Handy–Bessis bounds for the triple well 0.25x⁸ − 0.25x⁶ − x⁴ + x²

A particle on the whole line has H = p² + V, with V = 0.25x⁸ − 0.25x⁶ − x⁴ + x² and ħ = 2m = 1. V has local minima of −0.346 at x ≈ ±1.27; a local minimum of 0 at x = 0; local maxima of 0.235 at x ≈ ±0.685. Bound the lowest level, E₀.

Bounds, including derived ones, are rounded outwards (lower ones down, upper ones up). Widths come from the printed numbers.

The lowest state has no node, so μₜ = ∫xᵗψ dx are the moments of a positive measure. For a test function h, (H − E)h = R with
  R = −h″ + (0.25x⁸ − 0.25x⁶ − x⁴ + x² − E)h.
At E = E₀, ∫Rψ dx = 0. Taking h = xᵗ for even t gives
  0.25μₜ₊₈ − 0.25μₜ₊₆ − μₜ₊₄ + μₜ₊₂ − Eμₜ − t(t − 1)μₜ₋₂ = 0
With μ₀ = 1, in terms of E, μ₂, μ₄ and μ₆,
  μ₈ = 4E − 4μ₂ + 4μ₄ + μ₆
  μ₁₀ = 8 + 4E − 4μ₂ + 4Eμ₂ + 5μ₆
  μ₁₂ = 8 + 20E + 28μ₂ + 4Eμ₂ + 16μ₄ + 4Eμ₄ + 5μ₆
  μ₁₄ = 40 + 20E + 28μ₂ + 20Eμ₂ + 120μ₄ + 4Eμ₄ + 21μ₆ + 4Eμ₆
  μ₁₆ = 40 + 84E + 16E² + 156μ₂ + 4Eμ₂ + 184μ₄ + 36Eμ₄ + 245μ₆ + 8Eμ₆

Their Hankel matrix must be positive. For instance,
  μ₄μ₈ − μ₆² = 4Eμ₄ − 4μ₂μ₄ + 4μ₄² + μ₄μ₆ − μ₆² ≥ 0
  μ₆μ₁₀ − μ₈² = −16E² + 32Eμ₂ − 32Eμ₄ + 8μ₆ − 4Eμ₆ − 16μ₂² + 32μ₂μ₄ + 4μ₂μ₆ + 4Eμ₂μ₆ − 16μ₄² − 8μ₄μ₆ + 4μ₆² ≥ 0
Where that fails, some h has R > 0, which the integral above forbids at E₀. At E = 0.3,
  h = x⁶ − 5x⁴ − 30x² + 170
  h″ = 30x⁴ − 60x² − 60
  R = 0.25x¹⁴ − 1.5x¹² − 7.25x¹⁰ + 56x⁸ − 17.8x⁶ − 228.5x⁴ + 239x² + 9
R is positive, with minimum 5.8 at x ≈ ±1.28. As h > 0 too, the local energy E + R/h exceeds E, and E₀ > 0.3 (Barta).
At E = 1.1,
  h = x⁶ − 30x⁴ + 300x² − 660
  h″ = 30x⁴ − 360x² + 600
  R = 0.25x¹⁴ − 7.75x¹² + 81.5x¹⁰ − 209x⁸ − 166.1x⁶ + 963x⁴ − 630x² + 126
R is positive, with minimum 13 at x ≈ ±0.621. Here h changes sign at x ≈ ±1.74. Kept only where h < 0, so that hR < 0, the test function is a trial state of energy below E, so E₀ < 1.1.
The table has the best bounds found as more moments are used, each with an exactly checked h. Diagonalization guides the search for E. The interval's width is relative to the first excitation energy, E₁ − E₀ ≈ 1.96.

moments up to | largest parity block | E₀ | width | seconds
x⁸ | 3 | ≥ −0.35 | — | 0.03
x¹⁰ | 3 | ≥ −0.35 | — | 0.03
x¹² | 4 | ≥ −0.05 | — | 0.03
x¹⁴ | 4 | [0.45, 1.03] | 0.30 | 0.04
x¹⁶ | 5 | [0.58, 1.02] | 0.22 | 0.04
x²⁰ | 6 | [0.700, 0.787] | 0.044 | 0.05
x²⁴ | 7 | [0.741, 0.758] | 0.0087 | 0.06
x²⁸ | 8 | [0.7482, 0.7515] | 0.0017 | 0.07
x³² | 9 | [0.7489, 0.74963] | 3.7×10⁻⁴ | 0.08
x⁴⁰ | 11 | [0.749448, 0.7494760] | 1.4×10⁻⁵ | 0.1

Any positive factor may multiply both the measure and the test function, which changes the recursion. With moments up to x²⁰, and factors scaled to the diagonalized state's size:

factor | E₀ | width
exp(−0.2x²) | [0.68, 0.771] | 0.046
exp(−0.5x²) | [0.709, 0.771] | 0.032
exp(−1.3x²) | [0.716, 0.787] | 0.036
exp(−0.1x⁴) | [0.741, 0.760] | 0.0097
exp(−0.2x⁴) | [0.7470, 0.767] | 0.010
exp(−0.5x⁴) | ≤ 0.87 | —

With the factor exp(−0.1x⁴),
  R = −h″ + 0.8x³h′ + (0.25x⁸ − 0.41x⁶ − x⁴ + 2.2x² − E)h
  0.25μₜ₊₈ − 0.41μₜ₊₆ − μₜ₊₄ + 0.2(4t + 11)μₜ₊₂ − Eμₜ − t(t − 1)μₜ₋₂ = 0
At E = 0.735,
  h = x⁸ − 9x⁶ + 25.9x⁴ − 49.5x² + 134.5
  h′ = 8x⁷ − 54x⁵ + 103.6x³ − 99x
  h″ = 56x⁶ − 270x⁴ + 310.8x² − 99
  R = 0.25x¹⁶ − 2.66x¹⁴ + 9.165x¹² − 5.394x¹⁰ − 35.715x⁸ + 84.83x⁶ − 71.6365x⁴ + 21.4825x² + 0.1425
R is positive, with minimum 0.14 at x = 0. Also h > 0, so E₀ > 0.735.
At E = 0.77,
  h = x¹⁰ − 20x⁸ + 136x⁶ − 358x⁴ + 670x² − 1750
  h′ = 10x⁹ − 160x⁷ + 816x⁵ − 1432x³ + 1340x
  h″ = 90x⁸ − 1120x⁶ + 4080x⁴ − 4296x² + 1340
  R = 0.25x¹⁸ − 5.41x¹⁶ + 41.2x¹⁴ − 115.06x¹² + 5.51x¹⁰ + 523.2x⁸ − 870.42x⁶ + 491.66x⁴ − 69.9x² + 7.5
R is positive, with minimum 4.6 at x ≈ ±0.303. Here h changes sign at x ≈ ±2.10, so E₀ < 0.77.

moments up to | E₀ with this factor | width | seconds
x⁸ | ≥ −0.01 | — | 0.02
x¹⁰ | [−0.01, 1.28] | 0.66 | 0.03
x¹² | [0.29, 1.28] | 0.51 | 0.04
x¹⁴ | [0.29, 0.98] | 0.35 | 0.04
x¹⁶ | [0.739, 0.98] | 0.12 | 0.05
x²⁰ | [0.741, 0.760] | 0.0097 | 0.05
x²⁴ | [0.7486, 0.7512] | 0.0013 | 0.05
x²⁸ | [0.74931, 0.74960] | 1.5×10⁻⁴ | 0.07
x³² | [0.749450, 0.749492] | 2.1×10⁻⁵ | 0.09
x⁴⁰ | [0.74947105, 0.74947172] | 3.4×10⁻⁷ | 0.1

Perturbation theory about the oscillator 6.76x², whose lowest state is exp(−1.3x²), multiplies that state by 1 + h₁ + h₂ + …, with
  h₁ = (11053401x² + 805675x⁴ − 50700x⁶ − 109850x⁸)/18279040
Its partial sums, of the terms as rounded, compare with the best bounds on E₀ as follows.

order | energy term | sum | (sum − nearer bound)/(E₁ − E₀)
0 and 1 | ≈ 1.3906 | 1.3906 | 0.33
2 | ≈ −0.3098 | 1.0808 | 0.17
3 | ≈ −0.1496 | 0.9312 | 0.093
4 | ≈ −0.0877 | 0.8435 | 0.048
5 | ≈ 0.0138 | 0.8573 | 0.055
6 | ≈ −1.3998 | −0.5425 | −0.66

Let E* be the lowest level for odd states. With test functions x exp(−0.1x⁴) h,
  R = −h″ + (0.8x³ − 2x⁻¹)h′ + (0.25x⁸ − 0.41x⁶ − x⁴ + 3x² − E)h
  0.25μₜ₊₈ − 0.41μₜ₊₆ − μₜ₊₄ + 0.2(4t + 15)μₜ₊₂ − Eμₜ − t(t + 1)μₜ₋₂ = 0
  μ₈ = 4E − 12μ₂ + 4μ₄ + 1.64μ₆
  μ₁₀ = (15000 + 4100E − 12300μ₂ + 2500Eμ₂ − 7400μ₄ + 4181μ₆)/625
  μ₁₂ = (615000 + 418100E − 4300μ₂ + 102500Eμ₂ − 53400μ₄ + 62500Eμ₄ − 113579μ₆)/15625
At E = 2.6,
  h = x⁸ − 8.6x⁶ + 27x⁴ − 63x² + 144
  h′ = 8x⁷ − 51.6x⁵ + 108x³ − 126x
  h″ = 56x⁶ − 258x⁴ + 324x² − 126
  R = 0.25x¹⁶ − 2.56x¹⁴ + 9.276x¹² − 8.82x¹⁰ − 34.85x⁸ + 121.72x⁶ − 142.8x⁴ + 55.8x² + 3.6
R is positive, with minimum 0.63 at x ≈ ±1.11. Also h > 0, so E* > 2.6.
At E = 2.74,
  h = x¹⁰ − 17x⁸ + 101x⁶ − 273x⁴ + 606x² − 1340
  h′ = 10x⁹ − 136x⁷ + 606x⁵ − 1092x³ + 1212x
  h″ = 90x⁸ − 952x⁶ + 3030x⁴ − 3276x² + 1212
  R = 0.25x¹⁸ − 4.66x¹⁶ + 31.22x¹⁴ − 81.66x¹² − 0.11x¹⁰ + 413.92x⁸ − 801.94x⁶ + 633.62x⁴ − 220.44x² + 35.6
R is positive, with minimum 4.9 at x ≈ ±1.07. Here h changes sign at x ≈ ±2.27, so E* < 2.74.
Moments up to x⁴⁰ put E* in [2.70913097, 2.7091328], and E* − E₀ in [1.95965925, 1.95966175].